Lower bounds from smaller clusters, for charges (+3, +3, −2, −2, −2) of masses (3, 3, 1, 1, 1) in a plane

Five point charges move in a continuous plane, with H = Σ pᵢ²/2mᵢ + Σᵢ<ⱼ qᵢqⱼ/rᵢⱼ and ħ = 1. Particles 1 to 5 have charges +3, +3, −2, −2, −2 and masses 3, 3, 1, 1, 1. E is the bottom of the spectrum, at zero total momentum. No exclusion principle is imposed, as if identical particles were bosons or all had different internal states. Labels such as 13 name groups of particles. Bound E by splitting H.

Bounds are rounded outwards (lower ones down, upper ones up). Gaps, and percentages of them, come from the printed numbers.

If H is split into pieces, E is at least the sum of their ground energies. An attraction −g/r with kinetic energy νk²/2, where the momentum k is conjugate to the separation, has the ground energy −2g²/ν. An isolated pair has ν = 1/mᵢ + 1/mⱼ:
attracting pairs | g | ν | energy alone
13, 14, 15, 23, 24, 25 | 6 | 4/3 | −54

Drop the repulsions (12, 34, 35, 45) and divide each particle's kinetic energy equally among its attractions. Rounded down, the pairs get ν₁₃ = ν₁₄ = ν₁₅ = ν₂₃ = ν₂₄ = ν₂₅ = 11/18, so E ≥ −2[6 × 36/(11/18)] ≥ −706.91. Tuning the shares was found to gain under 1%.

At zero total momentum p₁ can be eliminated, and any combination Σcₙpₙ with cⱼ − cᵢ = 1 (and c₁ = 0) is conjugate to the separation of i and j. A semidefinite program picks
k₁₃ = 0.36p₂ + p₃ + 0.237p₄ + 0.237p₅, ν₁₃ = 0.857
k₁₄ = 0.36p₂ + 0.237p₃ + p₄ + 0.237p₅, ν₁₄ = 0.857
k₁₅ = 0.36p₂ + 0.237p₃ + 0.237p₄ + p₅, ν₁₅ = 0.857
k₂₃ = −0.36p₂ + 0.64p₃ − 0.123p₄ − 0.123p₅, ν₂₃ = 0.857
k₂₄ = −0.36p₂ − 0.123p₃ + 0.64p₄ − 0.123p₅, ν₂₄ = 0.857
k₂₅ = −0.36p₂ − 0.123p₃ − 0.123p₄ + 0.64p₅, ν₂₅ = 0.857
To three decimals, Σνk² is 0.666p₂² + 1.33p₃² + 1.33p₄² + 1.33p₅² + 0.666p₂·p₃ + 0.666p₂·p₄ + 0.666p₂·p₅ + 0.665p₃·p₄ + 0.665p₃·p₅ + 0.665p₄·p₅, and twice the kinetic energy is 0.667p₂² + 1.333p₃² + 1.333p₄² + 1.333p₅² + 0.667p₂·p₃ + 0.667p₂·p₄ + 0.667p₂·p₅ + 0.667p₃·p₄ + 0.667p₃·p₅ + 0.667p₄·p₅. Unrounded, the latter minus the former is positive semidefinite. So E ≥ −2[6 × 36/0.857] ≥ −504.09.

A triple can also keep part of a repulsion. Each takes a positive part of the kinetic form, which fixes its three ν (rounded here, with their shares of the isolated values; the rest of each is spent in triples that lack that pair). Its energy is at least inf (hφ)/φ for its Hamiltonian h and any φ > 0 (Barta). Here log φ is a polynomial of 255 terms in compactified distances, and Bernstein expansions verify the infimum. With optimized shares:
134 (and likewise 135, 145, 234, 235, 245): potential −1.5/r₁₃ − 1.5/r₁₄ + 2/r₃₄, with ν₁₃ = 0.2523 (19%), ν₁₄ = 0.2523 (19%), ν₃₄ = 0.0675 (3.4%). Its pair 13 alone would have −17.84, and the triple is above −18.057.
123 (and likewise 124, 125): potential −3/r₁₃ − 3/r₂₃ + 3/r₁₂, with ν₁₃ = 0.6694 (50%), ν₂₃ = 0.6694 (50%), ν₁₂ = 0.0312 (4.7%). Its pair 13 alone would have −26.89, and the triple is above −34.869.
So E ≥ −6 × 18.057 − 3 × 34.869 ≥ −212.95.

From above, 300 correlated Gaussians give E ≤ −155.07, in ball arithmetic. Relative to that energy:
pieces | E ≥ | gap | seconds
pairs, equal shares | −706.91 | 356% | –
pairs, mixed momenta | −504.09 | 225% | 0.02
triples | −212.95 | 37% | 54
Thus −212.95 ≤ E ≤ −155.07, from the row for triples. Triples close 83% of the gap that pairs leave.

The rest is uncertified. The triples' own trial energies add up to −211.18, so up to about 3.1% of their gap comes from bounding them, and the rest from the splitting. With the repulsions dropped, the best triples would give about −473. In the Gaussian state the repulsion is 72.0 (12) and 98.4 (34, 35, 45), or 49% of the pairs' gap of 349.02. Each triple's mean in that state exceeds its bound. The last column is the loss, relative to |E|, of the best splitting without that triple and its copies.
triple | mean | excess, over all copies | loss without it
134 (×6) | −10.779 | 43.668 | 58%
123 (×3) | −30.134 | 14.205 | 68%

The relaxations' optimal ⟨1/r⟩, beside the Gaussian state's:
pairs | coupling | pairs' optimum | triples' optimum | Gaussians
12 | +9 | dropped | 7.2 | 8.00
13, 14, 15, 23, 24, 25 | −6 | 28.0 | 15 | 13.4
34, 35, 45 | +4 | dropped | 4.9 | 8.20